Anderson's cluster bound for the quantum Blume–Capel model on the infinite triangular lattice

Each site is bonded to its six nearest neighbours. For spins 1, H = Σ J SᵢᶻSⱼᶻ + Σ D (Sᵢᶻ)² − Σ h Sᵢˣ. Enclose the ground-state energy per site, e₀, for
  (a) J = −1; D = 6; h = 4
  (b) J = −1; D = 6; h = 8

Bounds are rounded outwards (lower ones down, upper ones up). Percentages come from the rounded numbers as printed.

(a) The lattice contains a triangle, with bonds 1–2, 1–3, 2–3. Let K be the same model on this cluster, with J = −3; D = 6; h = 4. Its couplings total ΣJ = −9, ΣD = 18, Σh = 12, which is what H has for 3 sites, counting half of each bond at a site. The lattice's symmetries reach every site and every bond, so all copies of K add up to a multiple of H. Hence e₀ is at least K's lowest level divided by that number of sites.

To avoid roots, write each coefficient as ψ times √2 for every site with Sᶻ = 0. No off-diagonal element is positive, so by Perron–Frobenius some ground state is nonnegative and has every symmetry. Up to the site permutations (1 2 3) and (1 2), and flipping all spins, the amplitudes (with their weights) are ψ₁ on ↑↑↑ (2), ψ₂ on ↑↑0 (12), ψ₃ on ↑↑↓ (6), ψ₄ on ↑00 (24), ψ₅ on ↑0↓ (12), ψ₆ on 000 (8). The weight w counts the configurations that share an amplitude, times 2 for each site with Sᶻ = 0. K is symmetric for the squared norm Σ wψ², and ⟨K⟩ = Σ wψ(Kψ)/Σ wψ². On the amplitudes, K acts as
  (Kψ)₁ = 9ψ₁ − 12ψ₂
  (Kψ)₂ = −2ψ₁ + 9ψ₂ − 2ψ₃ − 8ψ₄
  (Kψ)₃ = −4ψ₂ + 21ψ₃ − 8ψ₅
  (Kψ)₄ = −4ψ₂ + 6ψ₄ − 4ψ₅ − 4ψ₆
  (Kψ)₅ = −4ψ₃ − 8ψ₄ + 15ψ₅
  (Kψ)₆ = −12ψ₄
For any positive ψ, the lowest level is a weighted average of the entry-by-entry ratios Kψ/ψ, as the overlap of ψ with that nonnegative ground state shows. So the least ratio is a lower bound (Barta). ψ = (18, 22, 8, 35, 15, 69) gives Kψ = (−102, −134, −40, −214, −87, −420), so e₀ ≥ (−214/35)/3 = −214/105 ≥ −2.0381.

For an upper bound, give every site the unnormalized amplitudes (1, 2√2, 1) on ↑, 0, ↓, with ⟨Sᶻ⟩ = 0, ⟨(Sᶻ)²⟩ = 1/5 and ⟨Sˣ⟩ = 4/5. With 3 bonds per site, e₀ ≤ 6·(1/5) − 4·(4/5) = −2.

Hence −2.0381 ≤ e₀ ≤ −2, a gap of 0.64% of the trial energy's depth below the spectrum's mean (at 4).

(b) The lattice contains a triangle, with bonds 1–2, 1–3, 2–3. Let K be the same model on this cluster, with J = −3; D = 6; h = 8. Its couplings total ΣJ = −9, ΣD = 18, Σh = 24, which is what H has for 3 sites.

Now
  (Kψ)₁ = 9ψ₁ − 24ψ₂
  (Kψ)₂ = −4ψ₁ + 9ψ₂ − 4ψ₃ − 16ψ₄
  (Kψ)₃ = −8ψ₂ + 21ψ₃ − 16ψ₅
  (Kψ)₄ = −8ψ₂ + 6ψ₄ − 8ψ₅ − 8ψ₆
  (Kψ)₅ = −8ψ₃ − 16ψ₄ + 15ψ₅
  (Kψ)₆ = −24ψ₄
ψ = (51, 54, 29, 67, 41, 96) gives Kψ = (−837, −906, −479, −1126, −689, −1608), so e₀ ≥ (−1126/67)/3 = −1126/201 ≥ −5.6020.

For an upper bound, give every site the unnormalized amplitudes (2, 3√2, 2) on ↑, 0, ↓, with ⟨Sᶻ⟩ = 0, ⟨(Sᶻ)²⟩ = 4/13 and ⟨Sˣ⟩ = 12/13. With 3 bonds per site, e₀ ≤ 6·(4/13) − 8·(12/13) = −72/13 ≤ −5.5384.

Hence −5.6020 ≤ e₀ ≤ −5.5384, a gap of 0.67% of the trial energy's depth below the spectrum's mean (at 4).